A one-dimensional mixture of three Bose gases with contact repulsion

Spinless particles fill an infinite line, with ħ = 1, total density 1 and pair potentials λc δ(x − x′). We bound the ground-state energy per particle, E, at λ = 0.02, 0.1, 1 and 2.

Species | Density | Mass | c with A | c with B | c with C
A (boson) | 0.5 | 1 | 3 | 2 | 3
B (boson) | 0.4 | 1 | 2 | 2 | 1
C (boson) | 0.1 | 1 | 3 | 1 | 4

Bounds on E and e(γ) are rounded outwards (lower ones down, upper ones up). Gaps come from the printed numbers.

A Lieb–Liniger gas of density n, inverse mass μ and coupling g has the energy density μn³e(γ)/2, with γ = g/(μn). Here e rises from γ at weak coupling to π²/3, and is enclosed from its integral equation, at the unrounded γ. The lowest state of any symmetry is bosonic, so this is a lower bound for any set of species that share μ and g. Split H into such pieces, where the μ's of those that hold a species add to at most its 1/mass, and the g's of those that hold a pair to at most its λc. The pieces' energies add to a lower bound.

λ | Piece | n | μ | g | γ | e(γ) ≥ | Energy
0.02 | ABC | 1 | 0.4 | 0.02 | 0.0500 | 0.045417 | 0.0090834
0.02 | AB | 0.9 | 0.37 | 0.02 | 0.0601 | 0.054047 | 0.0072890
0.02 | AC | 0.6 | 0.23 | 0.02 | 0.145 | 0.12287 | 0.0030521
0.02 | C | 0.1 | 0.37 | 0.04 | 1.08 | 0.67821 | 0.0001255
So E ≥ 0.01955. Unused coupling: AC 0.02.
0.1 | ABC | 1 | 0.41 | 0.1 | 0.244 | 0.1966 | 0.04030
0.1 | AB | 0.9 | 0.37 | 0.1 | 0.300 | 0.2362 | 0.03186
0.1 | AC | 0.6 | 0.215 | 0.1 | 0.775 | 0.5238 | 0.01216
0.1 | C | 0.1 | 0.375 | 0.2 | 5.33 | 1.822 | 0.00034
So E ≥ 0.0846. Unused coupling: AC 0.1.
1 | ABC | 1 | 0.46 | 1 | 2.17 | 1.109 | 0.2551
1 | AB | 0.9 | 0.39 | 1 | 2.85 | 1.311 | 0.1864
1 | AC | 0.6 | 0.148 | 1 | 11.3 | 2.392 | 0.0382
1 | C | 0.1 | 0.392 | 2 | 51.0 | 3.046 | 0.0006
So E ≥ 0.480. Unused coupling: AC 1.
2 | ABC | 1 | 0.54 | 2 | 3.70 | 1.521 | 0.4107
2 | AB | 0.9 | 0.45 | 2 | 4.94 | 1.758 | 0.2884
2 | AC | 0.6 | 0.01 | 2 | 333 | 3.250 | 0.0035
2 | C | 0.1 | 0.45 | 4 | 88.9 | 3.146 | 0.0007
So E ≥ 0.703. Unused coupling: AC 2.

From above, a group of species shares one Lieb–Liniger wavefunction, with μ averaged over its particles and g over its pairs. Groups that overlap are independent, and add the mean field λc n n′ for each two of their species. Separate domains divide the line; n is then the density inside one, and its energy is weighted by its share.

λ | Group | Domain (share) | n | μ | g | γ | e(γ) ≤ | Energy
0.02 | ABC | 1 (1) | 1 | 1 | 0.0458 | 0.0458 | 0.04178 | 0.020890
So E ≤ 0.02089.
0.1 | ABC | 1 (1) | 1 | 1 | 0.229 | 0.229 | 0.1859 | 0.09295
So E ≤ 0.0930.
1 | A | 1 (0.55) | 10/11 | 1 | 3 | 3.30 | 1.428 | 0.2950
1 | B | 2 (0.45) | 8/9 | 1 | 2 | 2.25 | 1.135 | 0.1794
1 | C | 2 (0.45) | 2/9 | 1 | 4 | 18.0 | 2.672 | 0.0066
Mean field adds 0.0889, so E ≤ 0.570.
2 | A | 1 (0.54) | 25/27 | 1 | 6 | 6.48 | 1.981 | 0.4246
2 | BC | 2 (0.46) | 25/23 | 1 | 3.52 | 3.24 | 1.413 | 0.4174
So E ≤ 0.842.

Method | λ = 0.02 | λ = 0.1 | λ = 1 | λ = 2
E ≥, pieces of one species (0.02 s per λ) | 0.00951 | 0.0391 | 0.178 | 0.227
E ≥, pieces of up to two species (0.07 s) | 0.01786 | 0.0769 | 0.425 | 0.611
E ≥, pieces of up to three species (0.06 s) | 0.01955 | 0.0846 | 0.480 | 0.703
E ≤, all independent | 0.02132 | 0.0982 | 0.769 | 1.408
E ≤, one group | 0.02089 | 0.0930 | 0.574 | 0.849
E ≤, all apart | 0.02405 | 0.1057 | 0.622 | 0.898
E ≤, best grouping | 0.02089 | 0.0930 | 0.570 | 0.842
best gap/upper bound | 6.4% | 9.0% | 16% | 17%